Closed-form bounds for a C₂₂H₁₆ hydrocarbon with four hexagons in the Hubbard model

The molecule is C₂₂H₁₆, with the SMILES c1ccc(-c2cc3ccccc3cc2-c2ccccc2)cc1. Its 22 carbons, numbered in that order, have one π orbital each, and the 25 bonds are 1–2–…–20, 21–22, 1–22, 4–21, 5–14, 7–12 and 15–20. The Hamiltonian is H = −t Σ hᵢⱼ + U Σ nᵢ↑nᵢ↓, where hᵢⱼ = Σσ (c†ᵢσ cⱼσ + h.c.) hops along a bond. Here t = 1 and U = 3, so energies are in units of t.

We bracket E₀, the lowest energy of this finite lattice model with 22 π electrons, from the bond graph and its spectrum. Working figures are rounded, while bounds come from interval arithmetic.

Bounds are rounded outwards (lower ones down, upper ones up), and working figures to the nearest. Gaps and percentages come from the printed bounds, and a percentage after “at least” is rounded down.

The graph is bipartite, with the 11 atoms 1, 3, 5, 7, 9, 11, 13, 15, 17, 19 and 21 on one sublattice and 11 on the other, so by Lieb's theorem the ground state has spin 0. Its adjacency matrix A has no zero eigenvalues, and the eigenvalues are ±x, where y = x² solves y¹¹ − 25y¹⁰ + 266y⁹ − … − 144 = 0. So x = 2.46226, 2.11509, 2.08205, 1.67561, 1.37982, 1.21539, 1.10295, 1 (twice), 0.64773 and 0.55127. Dropping the repulsion gives E₀ ≥ −2Σx ≥ −30.465.

At half filling the repulsion equals 1.5Σ(nᵢ − 1)². Give each atom all of its repulsion and half of each hop. Its d neighbours act as one orbital with hopping √d/2, so that star's lowest energy is 0.75 − √(0.5625 + d). With 16 of degree 2 and six of degree 3, E₀ ≥ −16×0.8508 − 6×1.1375 = −20.4378.

Langer and Mattis's bound splits H − 16.5 by spin, into two copies of Tσ + 0.75Σsᵢ(nᵢσ − ½), where Tσ is one spin's hopping and sᵢ = 2nᵢ,−σ − 1 = ±1 is conserved. With s the diagonal matrix of those signs, each is at least −½tr√(A² + 0.5625 − 0.75(As + sA)). Changing sign on one sublattice reverses only the last term, so by concavity it can be dropped:
E₀ ≥ 16.5 − tr√(A² + 0.5625) ≈ 16.5 − 2(2.5740 + 2.2441 + 2.2130 + 1.8358 + 1.5705 + 1.4282 + 1.3338 + 2×1.2500 + 0.9910 + 0.9308) = −18.7424, and the certified bound is E₀ ≥ −18.743.

For upper bounds, let the two spins fill the negative levels of −A with opposite staggered potentials ±Δ. At Δ = 0.8, with ω = √(x² + Δ²), each eigenvalue ±x contributes −x²/ω to the hopping energy and Δ/ω to the total staggered moment.

x | eigenvalues | ω | x²/ω | Δ/ω
2.46226 | 2 | 2.5890 | 2.3417 | 0.3090
2.11509 | 2 | 2.2613 | 1.9783 | 0.3538
2.08205 | 2 | 2.2305 | 1.9435 | 0.3587
1.67561 | 2 | 1.8568 | 1.5121 | 0.4308
1.37982 | 2 | 1.5950 | 1.1937 | 0.5016
1.21539 | 2 | 1.4551 | 1.0152 | 0.5498
1.10295 | 2 | 1.3625 | 0.8928 | 0.5872
1.00000 | 4 | 1.2806 | 0.7809 | 0.6247
0.64773 | 2 | 1.0293 | 0.4076 | 0.7772
0.55127 | 2 | 0.9715 | 0.3128 | 0.8235

The hopping energy is −26.3190, and the moment per atom is m = 0.54009. Each atom's double occupancy is (1 − mᵢ²)/4, and uneven moments only lower the total, so this spin-density wave's repulsion is at most 16.5(1 − m²) ≈ 11.6870, and E₀ ≤ −14.631. A self-consistent unrestricted determinant reaches −14.660, with |n↑ − n↓| = 0.61 (6, 13), 0.59 (8, 11), 0.58 (3, 16, 20, 21), 0.57 (1, 9, 10, 18), 0.56 (2, 17, 19, 22), 0.50 (5, 14), 0.48 (4, 15) and 0.46 (7, 12) on the atoms in brackets.

The free determinant Φ can also be mixed with Σ(nᵢ↑ − ½)(nᵢ↓ − ½)Φ. Φ's bond orders pᵢⱼ = (sign A)ᵢⱼ are 0.659 (1–2), 0.678 (2–3), 0.615 (3–4), 0.380 (4–5), 0.680 (5–6), 0.516 (5–14), 0.559 (6–7), 0.555 (7–8), 0.509 (7–12), 0.722 (8–9) and 0.603 (9–10) up to symmetry. Before rounding, they have Σp⁴ = 3.9521 over all pairs and Σp³ = 5.9974 over bonds. By Wick's theorem the new state has norm² v = (22 + 2×3.9521)/16 = 1.8690, and lies (30.4643 + 2×5.9974)/(4v) = 5.6794 above Φ. This two-state mixture has about −13.9643 + 2.8397 − √(2.8397² + 9v), and gives E₀ ≤ −16.113.

A product of singlets puts the six-electron ground state on the hexagons {1, 2, 3, 4, 21, 22}, {5, 6, 7, 12, 13, 14} and {15, 16, 17, 18, 19, 20} (at most −4.4333 each) and the two-electron one on 8–9 and 10–11 (1.5 − √6.25 = −1.0000 each). The other five bonds average to zero, so E₀ ≤ −15.299.

With the two-state mixture, −18.743 ≤ E₀ ≤ −16.113, a gap of 16% of that state's binding energy from separate atoms. A matrix-product state of bond dimension 200 reaches −17.205, so at least 41% of that gap is on the upper side. Redoing the closed-form constructions at other U, with Δ retuned (to 0, the free determinant, for U ≤ 2), gives:

U | E₀ ≥ | ≤ spin-density wave | ≤ two-state mixture | ≤ product of singlets | gap to the best of these
0.5 | −27.867 | −27.714 | −27.795 | −25.356 | 0.26%
1 | −25.563 | −24.964 | −25.276 | −22.926 | 1.1%
2 | −21.735 | −19.464 | −20.566 | −18.700 | 5.7%
4 | −16.374 | −11.544 | −11.786 | −12.662 | 29%
8 | −10.565 | −6.114 | 5.076 | −7.088 | 49%
16 | −5.931 | −3.107 | 38.318 | −3.673 | 61%